The Hartree–Fock weight in [NH₂CHCHNH₂]⁺, from energy moments

C₂H₆N₂⁺ is the planar all-trans zigzag NH₂–CH–CH–NH₂, numbered 1 to 4 in that order. Its chain bonds lie in the yz plane at ±30° to +y, with the even atoms towards +z, and all its angles are 120°. Its bonds, and their symmetric copies, are N1–C2 = 1.34, C2–C3 = 1.41, N–H = 1.01 and C–H = 1.09 Å. Ĥ is the Coulomb Hamiltonian of 5 π electrons (26 more are frozen) in 4 orbitals: π₁² π₂² π₃¹ of Hartree–Fock (ROHF) in cc-pVDZ, and the virtual π combination closest to the STO-3G space. Its rounded integrals define a finite-basis problem, not the continuum one. Energies are in mEh, with totals counted from E(ROHF) = −187.898 Eh. The spin-averaged Fock levels are π₁ −740 (29% each on N1 and N4), π₂ −670 (42% each on N1 and N4), π₃ −319 (29% each on C2 and C3) and π₄ 95 (42% each on C2 and C3). Percentages are uncertified weights of orbitals on atoms and, below, of vectors in excitations i → a of the ROHF determinant (only the largest are listed).

ψ is the lowest of 10 ²Au states (in C₂h), with energy E₀. Bound w = |⟨Φ|ψ⟩|², for the ROHF determinant Φ, from its Lanczos coefficients a_k (diagonal) and b_k, which encode its energy moments, and a sharp floor under the second level. Bounds are rounded outwards. Widths are taken from the printed bounds; other table entries, intermediate steps and diagnostics use unrounded values.

As exceptions, (V/D)², the share of the variance and the share of the slack come from the printed numbers.

The second ²Au level (86% π₁ → π₃), rounded down, is β = 234. A verified Cholesky factorization of Ĥ − β plus a rank-one term proves that only ψ lies below it (this step needs the whole matrix, and is not timed below). So w is Φ's whole weight below 234. These are the heaviest excitations in ψ, each with the norm V and mean energy D of its part of ĤΦ, and the first-order weight (V/D)² (all uncertified):
excitation | coupling V | energy D | (V/D)² | weight in ψ
π₁ π₂ → π₃ π₄ | 76 | 981 | 0.0060 | 0.0069
π₁² → π₄² | 59 | 1161 | 0.0026 | 0.0033
π₁ → π₃ | 0 | – | 0 | 0.0028
π₁ π₃ → π₄² | 37 | 868 | 0.0018 | 0.0025
π₂ → π₄ | 38 | 628 | 0.0037 | 0.0023

Their V² make up 84% of the variance, b₁² = 120.13². With a₁ = 0, Cantelli's inequality gives w ≥ 234²/(234² + 120.13²) ≈ 0.791. Next, a₂ = 982.42, so the Ritz values are 491.21 ∓ √(491.21² + 120.13²) = −14.48 and 996.90. As E₀ is below the first, averaging (Ĥ − 996.90)² in Φ gives w ≤ (120.13² + 996.90²)/1011.38² ≈ 0.986 (Gauss). For the other side, the pivots of the Lanczos matrix minus β start from d₁ = −234, with d₂ = 982.42 − 234 + 120.13²/234 = 810.1. Closing the chain with a* = β + b₂²/d₂ = 234 + 198.27²/810.1 = 282.5 makes β an eigenvalue, with the levels −16.6, 234 and 1047.6 (Gauss–Radau) and the lowest eigenvector (1, −0.1385, 0.0918). No spectrum with these moments has less weight below β (Chebyshev–Markov–Stieltjes), so w ≥ 1/(1 + 0.1385² + 0.0918²) ≈ 0.973.

Repeating this for 6 steps (0.1 ms to find a_k and b_k), the lowest levels also enclose E₀ (Lehmann, Ritz). The last column uses the uncertified w = 0.98015:
k | a_k | b_k | d_k | a* | E₀ ≥ | E₀ ≤ | w ≥ | w ≤ | width/(1 − w)
1 | 0 | 120 | −234 | 172 | −61.7 | 0 | 0.791 | 1 | 11
2 | 982 | 198 | 810 | 283 | −16.7 | −14.4 | 0.973 | 0.986 | 0.65
3 | 797 | 488 | 514 | 697 | −15.76 | −15.20 | 0.9789 | 0.9834 | 0.23
4 | 928 | 242 | 231 | 487 | −15.633 | −15.553 | 0.98002 | 0.98095 | 0.047
5 | 660 | 294 | 173 | 733 | −15.623 | −15.608 | 0.98013 | 0.98035 | 0.011
6 | 836 | 304 | 102 | 1136 | −15.6220 | −15.6204 | 0.980144 | 0.980171 | 0.0014

At k = 3, 28% of the slack is in the lower bound, whose spectrum puts 0.0072 at 234. The true second level has 0.0044, and the heaviest excited levels have 0.0044 at 235 (86% π₁ → π₃), 0.0032 at 898 (45% π₁ π₃ → π₄²) and 0.0077 at 1032 (71% π₁ π₂ → π₃ π₄), uncertified. Lowering β to 109 or 34 would leave w ≥ 0.968 or 0.911. Knowing E₀ = −15.62 would give Eckart's w ≥ 234/249.62 ≈ 0.937, and Gordon's w ≤ 1/(1 + (15.62/120.13)²) ≈ 0.984, and then [0.9789, 0.9811] at k = 2, [0.97991, 0.98031] at k = 3 and [0.980133, 0.980169] at k = 4.

Varying C2–C3, with new orbitals each time:
C2–C3 | b₁ | a₂ | b₂ | β | w ≥ (Cantelli) | w at k = 2 | w later | heaviest excitation
1.20 Å | 127 | 1063 | 198 | 244 | 0.787 | [0.975, 0.987] | [0.9806, 0.9846] at k = 3 | 0.49% π₁ π₂ → π₃ π₄
1.41 Å | 120 | 982 | 198 | 234 | 0.791 | [0.973, 0.986] | [0.9789, 0.9834] at k = 3 | 0.69% π₁ π₂ → π₃ π₄
1.60 Å | 118 | 936 | 203 | 230 | 0.792 | [0.970, 0.985] | [0.9772, 0.9819] at k = 3 | 0.83% π₁ π₂ → π₃ π₄
1.70 Å | 117 | 917 | 205 | 228 | 0.790 | [0.969, 0.985] | [0.9763, 0.9811] at k = 3 | 0.89% π₁ π₂ → π₃ π₄